A sum of squares for the transverse-field Ising model on an infinite chain with third-neighbour bonds

Each site has a spin ½ with Pauli matrices X, Y, Z, and a string is a product of these. H is the sum of h over all shifts of the site numbers. Enclose the ground-state energy per site, e₀, for
  (a) h = −Z₁Z₂ − Z₁Z₄ − 3X₁
  (b) h = 2Z₁Z₂ + 2Z₁Z₄ − X₁

Bounds are rounded outwards (lower ones down, upper ones up). Unless stated otherwise, percentages come from the rounded numbers as printed.

(a) Giving each term its own lowest eigenvalue, e₀ ≥ −5. The aim is to write the energy as a constant plus squares A†A, whose means cannot be negative. H is unchanged by shifts. Average the ground state over them, and write ≃ between operators that then have equal means. In A†A, two strings with real coefficients leave a cross term only if they commute, and a relative factor i reverses that. Take
  A₁ = 6 − 2Z₂Z₅ − 5X₅ − Z₁Z₅ − Z₃Z₅
    A₁² = 67 − 24Z₂Z₅ − 60X₅ − 12Z₁Z₅ − 12Z₃Z₅ + 4Z₁Z₂ + 4Z₂Z₃ + 2Z₁Z₃ ≃ 67 − 24Z₁Z₄ − 60X₁ − 12Z₁Z₅ − 10Z₁Z₃ + 8Z₁Z₂
  A₂ = 10 − 3Z₁Z₄ − 3Z₃Z₄ − 2Z₄Z₅ − 9X₄ − Z₂Z₄
    A₂² = 204 − 60Z₁Z₄ − 60Z₃Z₄ − 40Z₄Z₅ − 180X₄ − 20Z₂Z₄ + 18Z₁Z₃ + 12Z₁Z₅ + 6Z₁Z₂ + 12Z₃Z₅ + 6Z₂Z₃ + 4Z₂Z₅ ≃ 204 − 56Z₁Z₄ − 88Z₁Z₂ − 180X₁ + 10Z₁Z₃ + 12Z₁Z₅
Let W = A₁² + A₂², and compare it with the energy term by term:
operator | coefficient in W | in 80h
Z₁Z₂ | 8 − 88 = −80 | −80
Z₁Z₄ | −24 − 56 = −80 | −80
X₁ | −60 − 180 = −240 | −240
Z₁Z₅ | −12 + 12 = 0 | 0
Z₁Z₃ | −10 + 10 = 0 | 0
1 | 67 + 204 = 271 | 0
So 80h ≃ W − 271. As ⟨W⟩ ≥ 0, e₀ ≥ −3.3875.

For an upper bound, take the state (unnormalized, with Z = 1 on ↑), repeated every two sites:
  5|↑↑⟩ + 2|↑↓⟩ + 2|↓↑⟩ + |↓↓⟩ on sites 1 and 2, with ⟨X₁⟩ = ⟨Z₁⟩ = ⟨X₂⟩ = ⟨Z₂⟩ = 12/17, ⟨Z₁Z₂⟩ = 9/17
A term's mean is the product of its parts' means in the blocks. The terms of h and of its shift by 1 give e₀ ≤ [−9/17 − (12/17)·(12/17) − 3·(12/17) − (12/17)·(12/17) − (12/17)·(12/17) − 3·(12/17)]/2 = −1809/578 ≤ −3.1297.

Hence −3.3875 ≤ e₀ ≤ −3.1297, a gap of 8.2% of the trial energy's depth below the spectrum's mean (at 0). A ring of 12 sites gives −3.226 (uncertified). Of the unrounded lower bound's slack in that ring, in shares rounded to add up, the squares in turn hold 36%, 64%.

(b) Term by term, e₀ ≥ −5. Average as before. Take
  A₁ = 9 + 4Z₁Z₂ + 4Z₁Z₄ − 2X₁ − Z₁Z₃
    A₁² = 118 + 72Z₁Z₂ + 72Z₁Z₄ − 36X₁ − 18Z₁Z₃ + 32Z₂Z₄ − 8Z₂Z₃ − 8Z₃Z₄ ≃ 118 + 56Z₁Z₂ + 72Z₁Z₄ − 36X₁ + 14Z₁Z₃
Let W = A₁²:
operator | in W | in 36h
Z₁Z₂ | 56 | 72
Z₁Z₄ | 72 | 72
X₁ | −36 | −36
Z₁Z₃ | 14 | 0
1 | 118 | 0
So 36h ≃ W − 118 + 16Z₁Z₂ − 14Z₁Z₃. As ⟨W⟩ ≥ 0 and no string's mean exceeds 1 in size, e₀ ≥ (−118 − 16 − 14)/36 = −37/9 ≥ −4.1112.

For an upper bound, take the uniform mixture with Z₁Z₂ = Z₂Z₃ = −1, repeated every two sites. Only products of the fixed strings have nonzero means, so ⟨Z₁Z₄⟩ = ⟨Z₂Z₅⟩ = −1, ⟨X₁⟩ = ⟨X₂⟩ = 0. The terms of h and of its shift by 1 give e₀ ≤ [2·(−1) + 2·(−1) + 2·(−1) + 2·(−1)]/2 = −4.

Hence −4.1112 ≤ e₀ ≤ −4, a gap of 2.8% of the trial energy's depth below the spectrum's mean (at 0). A ring of 12 sites gives −4.063.